Density-matrix bounds for fulminic acid (HCNO) as N–C–H bends, (8e, 8o)

The model geometry is linear, with these bond lengths in Å: C–N 1.16; N–O 1.19; C–H 1.07. From there the angle N–C–H is set to θ = 90°, 105°, 120°, 135°, 150°, 165° and 180°, the two arms turning rigidly. At each point H is the Coulomb Hamiltonian of 8 electrons in the 8 natural orbitals of a ¹A′ CASSCF/cc-pVDZ solution, with 7 inner orbitals (6 a′, 1 a″) kept full. This finite model is defined by its integrals in double precision, and its lower bounds say nothing about the continuum.

Orbitals at 165° (Cs labels; main atomic weights):
1 (a′): σ(C–N); N 2p 33%, C 2s 29%, N 2s 22%
2 (a′): σ(C–H); C 2p 42%, H 1s 36%
3 (a″): π(C–N); C 2p 51%, N 2p 42%
4 (a′): in-plane π(C–N); C 2p 51%, N 2p 40%
5 (a′): in-plane π*(C–N, N–O); C 2p 44%, N 2p 40%
6 (a″): π*(C–N, N–O); C 2p 47%, N 2p 40%
7 (a′): σ*(C–N, C–H); C 2s 47%, H 1s 27%
8 (a′): σ*(C–N, C–H); C 2p 43%, H 1s 30%

E(θ) is H's lowest singlet eigenvalue, in millihartree (mEh) from −167.640 hartree. The correlation energy will mean its depth below the restricted Hartree–Fock solution of H that is reached from Φ, the closed-shell determinant of these orbitals with most weight in that state. How do the lower bounds hold up along this path, and do MP2 or coupled cluster fall below them?

Energy bounds are rounded outwards (lower ones down, upper ones up), and MP2, CCSD and CCSD(T) energies towards E. The bounds' gaps, and the percentages that follow, come from the printed numbers.

⟨H⟩ is linear in the one- and two-electron density matrices (the moments), so its minimum under conditions that every state obeys is a lower bound, here certified in interval arithmetic. The minimizing moments are called the optimum. With annihilators a, occupations n = a†a and their total N, ⟨B†B⟩ ≥ 0 for any linear combination B of monomials aa (D), a†a† (Q) or a†a (G). For aaa (T1) or a†aa (T2), the three-electron terms cancel in ⟨B†B + BB†⟩ ≥ 0. The moments are spin-invariant, and obey the sum rules ⟨X(N − 8)⟩ = ⟨XS_z⟩ = 0 for X = 1 or a†a.

Full CI gives the trial state Ψ (¹A′), which is numerically exact, so the gaps below are the lower bounds' own slack.
θ | natural occupations | weight of Φ | correlation energy | E ≤
90° | 1.99 1.97 1.94 1.93 0.07 0.06 0.02 0.01 | 0.92 | 132 | −83.841
105° | 1.99 1.97 1.94 1.92 0.08 0.06 0.02 0.02 | 0.91 | 137 | −106.188
120° | 1.99 1.98 1.94 1.92 0.08 0.06 0.02 0.02 | 0.91 | 141 | −121.601
135° | 1.99 1.98 1.94 1.92 0.08 0.06 0.02 0.02 | 0.92 | 141 | −131.357
150° | 1.98 1.98 1.94 1.93 0.07 0.06 0.02 0.01 | 0.92 | 141 | −137.056
165° | 1.98 1.98 1.94 1.94 0.06 0.06 0.02 0.01 | 0.92 | 140 | −139.956
180° | 1.98 1.98 1.94 1.94 0.06 0.06 0.03 0.01 | 0.92 | 140 | −140.834

Lower bounds, with each gap as a share of the correlation energy:
θ | DQ | DQG | DQG+T1 | DQG+T1+T2
90° | −782 (529%) | −104.9 (16%) | −91.01 (5.4%) | −84.778 (0.71%)
105° | −787 (497%) | −125.77 (14%) | −112.93 (4.9%) | −107.178 (0.72%)
120° | −789 (473%) | −140.00 (13%) | −128.03 (4.6%) | −122.608 (0.71%)
135° | −791 (468%) | −148.53 (12%) | −137.53 (4.4%) | −132.351 (0.70%)
150° | −792 (464%) | −153.10 (11%) | −142.99 (4.2%) | −138.019 (0.68%)
165° | −793 (466%) | −155.19 (11%) | −145.68 (4.1%) | −140.889 (0.67%)
180° | −794 (467%) | −155.75 (11%) | −146.46 (4.0%) | −141.757 (0.66%)
mean seconds | 0.2 | 0.4 | 0.9 | 7.0

Next is the DQG optimum, uncertified. An eigenvalue is the least value of a condition's mean square over B with coefficients of norm 1 (– if above −10⁻⁵).
θ | DQG gap | largest difference from Ψ's occupations | T1 eigenvalue | T2 eigenvalue | gap closed by T1
90° | 21.059 | 0.013 | −0.011 | −0.016 | 66%
105° | 19.582 | 0.014 | −0.010 | −0.014 | 66%
120° | 18.399 | 0.016 | −0.0092 | −0.013 | 65%
135° | 17.173 | 0.015 | −0.0085 | −0.012 | 64%
150° | 16.044 | 0.012 | −0.0079 | −0.011 | 63%
165° | 15.234 | 0.010 | −0.0076 | −0.010 | 62%
180° | 14.916 | 0.0090 | −0.0072 | −0.0099 | 62%

At 90°, where the DQG gap is largest in mEh, Ψ has the leading weights |22220000⟩ 0.920, |22111100⟩ 0.018, |22202000⟩ 0.016 (digits are occupations of that point's natural orbitals, in order). The DQG optimum violates T1, for example on orbitals 2 [σ(C–N, C–H)], 4 [mixed], 5 [in-plane π*(C–N, N–O)] and 7 [σ*(C–N, C–H)]. Take B₁ = a₇↑a₅↑a₂↓ and B₂ = a₅↓a₅↑a₄↑ (braces are anticommutators).
rounded mean of | Ψ | DQG
{B₁†, B₁} = n₂↓n₅↑n₇↑ + (1−n₂↓)(1−n₅↑)(1−n₇↑) = 1 − n₂↓ − n₅↑ − n₇↑ + n₂↓n₅↑ + n₂↓n₇↑ + n₅↑n₇↑ | 0.0070 | 0.0051
{B₂†, B₂} = n₄↑n₅↑n₅↓ + (1−n₄↑)(1−n₅↑)(1−n₅↓) | 0.0043 | 0.0017
{B₁†, B₂} = [n₅↑ + (1−n₅↑)]a†₂↓a†₇↑a₅↓a₄↑ = a†₂↓a†₇↑a₅↓a₄↑ | −0.0020 | −0.0049
In the last column the cross term's size exceeds the Cauchy–Schwarz limit √(0.0051×0.0017) = 0.0029. For B = B₁ + B₂, ⟨B†B + BB†⟩ = 0.0051 + 0.0017 − 2×0.0049 = −0.0030, against 0.0073 in Ψ. Alone, this 2×2 block gains next to nothing.

That optimum also violates T2, for example on orbitals 3 [π(C–N)], 4 [mixed], 5 [in-plane π*(C–N, N–O)] and 6 [π*(C–N)]. Take B₁ = a†₅↓a₆↑a₄↑ and B₂ = a†₄↓a₄↑a₃↑.
rounded mean of | Ψ | DQG
{B₁†, B₁} = n₄↑(1−n₅↓)n₆↑ + (1−n₄↑)n₅↓(1−n₆↑) = n₅↓ − n₄↑n₅↓ + n₄↑n₆↑ − n₅↓n₆↑ | 0.0359 | 0.0349
{B₂†, B₂} = n₃↑n₄↑(1−n₄↓) + (1−n₃↑)(1−n₄↑)n₄↓ | 0.0078 | 0.0046
{B₁†, B₂} = −[n₄↑ + (1−n₄↑)]a†₄↓a†₆↑a₅↓a₃↑ = −a†₄↓a†₆↑a₅↓a₃↑ | 0.0133 | 0.0144
In the last column the cross term's size exceeds the Cauchy–Schwarz limit √(0.0349×0.0046) = 0.0127. For B = B₁ − 2B₂, ⟨B†B + BB†⟩ = 0.0349 + 4×0.0046 − 4×0.0144 = −0.0043, against 0.0139 in Ψ. Alone, this 2×2 block gains next to nothing.

At 165°, Ψ has the leading weights |22220000⟩ 0.921, |22111100⟩ 0.019, |22202000⟩ 0.016. The DQG optimum violates T2, for example on orbitals 2 [σ(C–H)], 4 [in-plane π(C–N)], 5 [in-plane π*(C–N, N–O)] and 8 [σ*(C–N, C–H)]. Take B₁ = a†₂↓a₈↑a₄↑ and B₂ = a†₂↓a₅↑a₂↑.
rounded mean of | Ψ | DQG
{B₁†, B₁} = (1−n₂↓)n₄↑n₈↑ + n₂↓(1−n₄↑)(1−n₈↑) = n₂↓ − n₂↓n₄↑ − n₂↓n₈↑ + n₄↑n₈↑ | 0.0330 | 0.0357
{B₂†, B₂} = n₂↑(1−n₂↓)n₅↑ + (1−n₂↑)n₂↓(1−n₅↑) | 0.0030 | 0.0008
{B₁†, B₂} = [(1−n₂↓) + n₂↓]a†₄↑a†₈↑a₅↑a₂↑ = a†₄↑a†₈↑a₅↑a₂↑ | 0.0071 | 0.0095
In the last column the cross term's size exceeds the Cauchy–Schwarz limit √(0.0357×0.0008) = 0.0053. For B = B₁ − 3B₂, ⟨B†B + BB†⟩ = 0.0357 + 9×0.0008 − 6×0.0095 = −0.0141, against 0.0174 in Ψ. Alone, this 2×2 block gives E ≥ −155.08, closing 0.7% of the gap.

That optimum also violates T1, for example on orbitals 3 [π(C–N)], 6 [π*(C–N, N–O)] and 7 [σ*(C–N, C–H)]. Take B₁ = a₇↓a₇↑a₆↑ and B₂ = a₆↑a₃↓a₃↑.
rounded mean of | Ψ | DQG
{B₁†, B₁} = n₆↑n₇↑n₇↓ + (1−n₆↑)(1−n₇↑)(1−n₇↓) = 1 − n₆↑ − n₇↑ − n₇↓ + n₆↑n₇↑ + n₆↑n₇↓ + n₇↑n₇↓ | 0.9531 | 0.9560
{B₂†, B₂} = n₃↑n₃↓n₆↑ + (1−n₃↑)(1−n₃↓)(1−n₆↑) | 0.0013 | −0.0001
{B₁†, B₂} = [n₆↑ + (1−n₆↑)]a†₇↑a†₇↓a₃↓a₃↑ = a†₇↑a†₇↓a₃↓a₃↑ | −0.0205 | −0.0309
The last column's −0.0001 for B₂ is already impossible, and the cross term makes it worse. For B = B₁ + 19B₂, ⟨B†B + BB†⟩ = 0.9560 − 361×0.0001 − 38×0.0309 = −0.2543, against 0.6434 in Ψ. Alone, this 2×2 block gives E ≥ −155.17, closing 0.1% of the gap.

At 180°, Ψ has the leading weights |22220000⟩ 0.922, |22111100⟩ 0.018, |22022000⟩ 0.015. The DQG optimum violates T1, for example on orbitals 2 [σ(C–H)] and 7, 8 [σ*(C–N, C–H)]. Take B₁ = a₈↓a₈↑a₂↑ and B₂ = a₇↓a₇↑a₂↑.
rounded mean of | Ψ | DQG
{B₁†, B₁} = n₂↑n₈↑n₈↓ + (1−n₂↑)(1−n₈↑)(1−n₈↓) = 1 − n₂↑ − n₈↑ − n₈↓ + n₂↑n₈↑ + n₂↑n₈↓ + n₈↑n₈↓ | 0.0048 | 0.0027
{B₂†, B₂} = n₂↑n₇↑n₇↓ + (1−n₂↑)(1−n₇↑)(1−n₇↓) | 0.0052 | 0.0018
{B₁†, B₂} = [n₂↑ + (1−n₂↑)]a†₈↑a†₈↓a₇↓a₇↑ = a†₈↑a†₈↓a₇↓a₇↑ | 0.0027 | 0.0037
In the last column the cross term's size exceeds the Cauchy–Schwarz limit √(0.0027×0.0018) = 0.0022. For B = B₁ − B₂, ⟨B†B + BB†⟩ = 0.0027 + 0.0018 − 2×0.0037 = −0.0029, against 0.0046 in Ψ. Alone, this 2×2 block gives E ≥ −155.65, closing 0.7% of the gap.

MP2, CCSD (iterated from the CISD amplitudes) and CCSD(T) are floating-point values for the same H, on the restricted Hartree–Fock solution that Φ relaxes to.
θ | HOMO–LUMO gap (hartree) | MP2 | CCSD | CCSD(T)
90° | 0.70 | −68.3 | −81.0 | −82.70
105° | 0.67 | −91.3 | −103.4 | −104.89
120° | 0.67 | −108.4 | −119.1 | −120.18
135° | 0.70 | −119.4 | −129.3 | −129.89
150° | 0.74 | −125.6 | −135.18 | −135.63
165° | 0.79 | −128.6 | −138.24 | −138.58
180° | 0.81 | −129.5 | −139.17 | −139.48
All the values shown lie above the upper bounds, and so above E.

One point's lower bound and another's upper bound enclose E(90°) − E(180°), which the trial energies put at 56.993.
conditions | at least | at most | width over that
DQG | −104.9 − (−140.834) = 35.934 | −83.841 − (−155.75) = 71.909 | 63%
DQG+T1 | −91.01 − (−140.834) = 49.824 | −83.841 − (−146.46) = 62.619 | 22%
DQG+T1+T2 | −84.778 − (−140.834) = 56.056 | −83.841 − (−141.757) = 57.916 | 3.3%
Even the last rung cannot show that 180° is lower than 165°.